Rydberg blockade on a 28-site patch of the kagome lattice, at detuning Δ = 1

28 atoms sit on a triangular grid of spacing 1 (dots are empty):
   .   .   .   1   .   .   .
 .   .   2   3   4   5   .   .
   .   .   6   .   7   .   .
 .   .   8   9  10  11   .   .
   .  12   .  13   .  14   .
15  16  17  18  19  20  21  22
  23   .  24   .  25   .  26
 .   .  27   .   .  28   .   .
A radius of 1.9 blockades 77 pairs. No such pair may be doubly excited. In units of half the Rabi frequency, H = −Σ σˣᵢ − Δk on the allowed configurations, where k counts excited atoms and Δ = 1. Bound the lowest energy E₀.

Bounds, including those on Hψ/ψ, ⟨k⟩ and the cliques' levels, are rounded outwards (lower ones down, upper ones up). Widths come from the printed bounds.

Keeping the blockade only inside the cliques {1,3,4}, {2,6,8}, {5,7,11}, {9,10,13}, {12,15,16}, {14,21,22}, {17,23,27}, {18,19,25}, {20,26,28}, {24} enlarges the space, which can only lower the energy. Each clique is then a superatom whose drive grows as √size, with lowest level −(1 + √(1 + 4×3))/2 > −2.303 and −(1 + √(1 + 4×1))/2 > −1.619, so E₀ ≥ −9×2.303 − 1.619 = −22.346.

Off-diagonal elements are ≤ 0, so E₀ ≥ min Hψ/ψ for any ψ > 0 (Barta). The N(k) configurations with k excitations leave at most F(k) atoms free to be excited. Take ψ = 0.8ᵏ. Then Hψ/ψ (last column) is lowest for an excited set that leaves the most free:
k | N | such a set | its free atoms | F | −k/0.8 − k − 0.8F ≥
0 | 1 | {} | {1…28} | 28 | −22.4
1 | 28 | {15} | {1…11,13,14,17…22,24…28} | 24 | −21.45
2 | 301 | {15,27} | {1…11,13,14,18…22,25,26,28} | 21 | −21.3
3 | 1605 | {1,6,7} | {12…28} | 17 | −20.35
4 | 4590 | {15,21,27,28} | {1…11,13,18,19} | 14 | −20.2
5 | 7179 | {12,23,24,25,26} | {1…7,10,11,13,14} | 11 | −20.05
6 | 6024 | {1,6,7,12,23,24} | {13,14,20,21,22,25,26,28} | 8 | −19.9
7 | 2554 | {12,13,14,23,24,25,26} | {1…7} | 7 | −21.35
8 | 484 | {1,6,7,12,13,14,23,24} | {25,26,28} | 3 | −20.4
9 | 35 | {1,6,7,12,13,14,23,24,25} | {26} | 1 | −21.05
10 | 1 | {1,6,7,12,13,14,23,24,25,26} | {} | 0 | −22.5
So this ψ gives E₀ ≥ −22.50. From above, ψ = 0.75ᵏ weights the rows by N×0.5625ᵏ ≈ 1, 15.8, 95.2, 286, 460, 404, 191, 45.5, 4.85, 0.197, 0.00317. The unrounded weights give ⟨k⟩ ≥ 4.2764, so E₀ ≤ −(1 + 2/0.75)⟨k⟩ ≤ −15.68.

Now let ψ be any function of k. Barta gives E₀ ≥ −20.41 if every ratio r(k) = ψ(k+1)/ψ(k) has F(k)r(k) ≤ 20.41 − k − k/r(k−1). Rounding each down:
  r(0) = 20.41/28 → 0.7289
  r(1) = (20.41 − 1 − 1/0.7289)/24 → 0.7515
  r(2) = (20.41 − 2 − 2/0.7515)/21 → 0.7499
  r(3) = (20.41 − 3 − 3/0.7499)/17 → 0.7887
  r(4) = (20.41 − 4 − 4/0.7887)/14 → 0.8098
  r(5) = (20.41 − 5 − 5/0.8098)/11 → 0.8396
  r(6) = (20.41 − 6 − 6/0.8396)/8 → 0.9079
  r(7) = (20.41 − 7 − 7/0.9079)/7 → 0.8142
  r(8) = (20.41 − 8 − 8/0.8142)/3 → 0.8614
  r(9) = (20.41 − 9 − 9/0.8614)/1 → 0.9618
and finally 20.41 − 10 − 10/0.9618 ≈ 0.013 ≥ 0. This is a tridiagonal eigenproblem with squared off-diagonals (k+1)F(k) = 28, 48, 63, 68, 70, 66, 56, 56, 27, 10. Rayleigh's upper bound replaces F(k) by its mean (k+1)N(k+1)/N(k), giving 28, 2²×301/28 ≈ 43.0, 3²×1605/301 ≈ 48.0, 4²×4590/1605 ≈ 45.8, 5²×7179/4590 ≈ 39.1, 6²×6024/7179 ≈ 30.2, 7²×2554/6024 ≈ 20.8, 8²×484/2554 ≈ 12.1, 9²×35/484 ≈ 5.86, 10²×1/35 ≈ 2.86.

Or each excited atom brings its own factor:
atoms | neighbours | factor | true occupation ≈
15, 22 | 15: {12,16,23} | 0.72 | 0.06
27, 28 | 27: {17,23,24} | 0.72 | 0.07
1 | 1: {2,3,4,5} | 0.87 | 0.52
2, 5 | 2: {1,3,6,8} | 0.72 | 0.07
23, 26 | 23: {15,16,17,27} | 0.87 | 0.55
16, 21 | 16: {12,15,17,23,24} | 0.72 | 0.02
24, 25 | 24: {16,17,18,19,27} | 0.87 | 0.59
3, 4 | 3: {1,2,4,6,7,9} | 0.72 | 0.02
6, 7 | 6: {2,3,4,8,9,10} | 0.87 | 0.55
8, 11 | 8: {2,6,9,12,13,17} | 0.72 | 0.02
12, 14 | 12: {8,9,15,16,17,18} | 0.87 | 0.58
18, 19 | 18: {9,12,13,17,19,24,25} | 0.72 | 0.01
9, 10 | 9: {3,6,7,8,10,12,13,18} | 0.72 | 0.01
13 | 13: {8,9,10,11,17,18,19,20} | 0.87 | 0.63
17, 20 | 17: {8,12,13,16,18,23,24,27} | 0.72 | 0.003
Of the 22,802 configurations, none is worse than the first of these three:
  none excited, all free: −10×0.87 − 18×0.72 ≥ −21.660
  {3,5,8,10,16,18,21,27,28} excited, none free: −9 − 9/0.72 ≥ −21.500
  {3,5,8,10,15,18,21,27,28} excited, none free: −9 − 9/0.72 ≥ −21.500
So E₀ ≥ −21.660, against −22.50 with one factor.

Barta's and Rayleigh's bounds, each optimized separately, with parameters counted after symmetry and widths relative to the 6.603 that driving provably gains below −10:
  ψ(k), from the two tridiagonal eigenvalues (10 parameters): [−20.4095, −15.7703], 70%
  a factor per excited atom (15 parameters, 0.3 s): [−21.5559, −16.5191], 76%
  × a function of k (24 parameters, 0.5 s): [−19.7729, −16.5302], 49%
  × a factor per free atom (39 parameters, 1 s): [−17.4557, −16.5848], 13%
  × pair factors at distance 2 in the blockade graph (102 parameters, 22 s): [−16.9175, −16.5967], 4.9%
  eigenvector (all 22,802 configurations, 0.1 s): [−16.6031, −16.6030]

Elsewhere ψ(k) gives [−5.87, −5.39] at Δ = −4, [−15.16, −12.09] at Δ = 0, [−27.10, −21.72] at Δ = 2 and [−200.51, −200.14] at Δ = 20. For large Δ the ends approach −10Δ − 10/Δ and −10Δ − 2.86/Δ.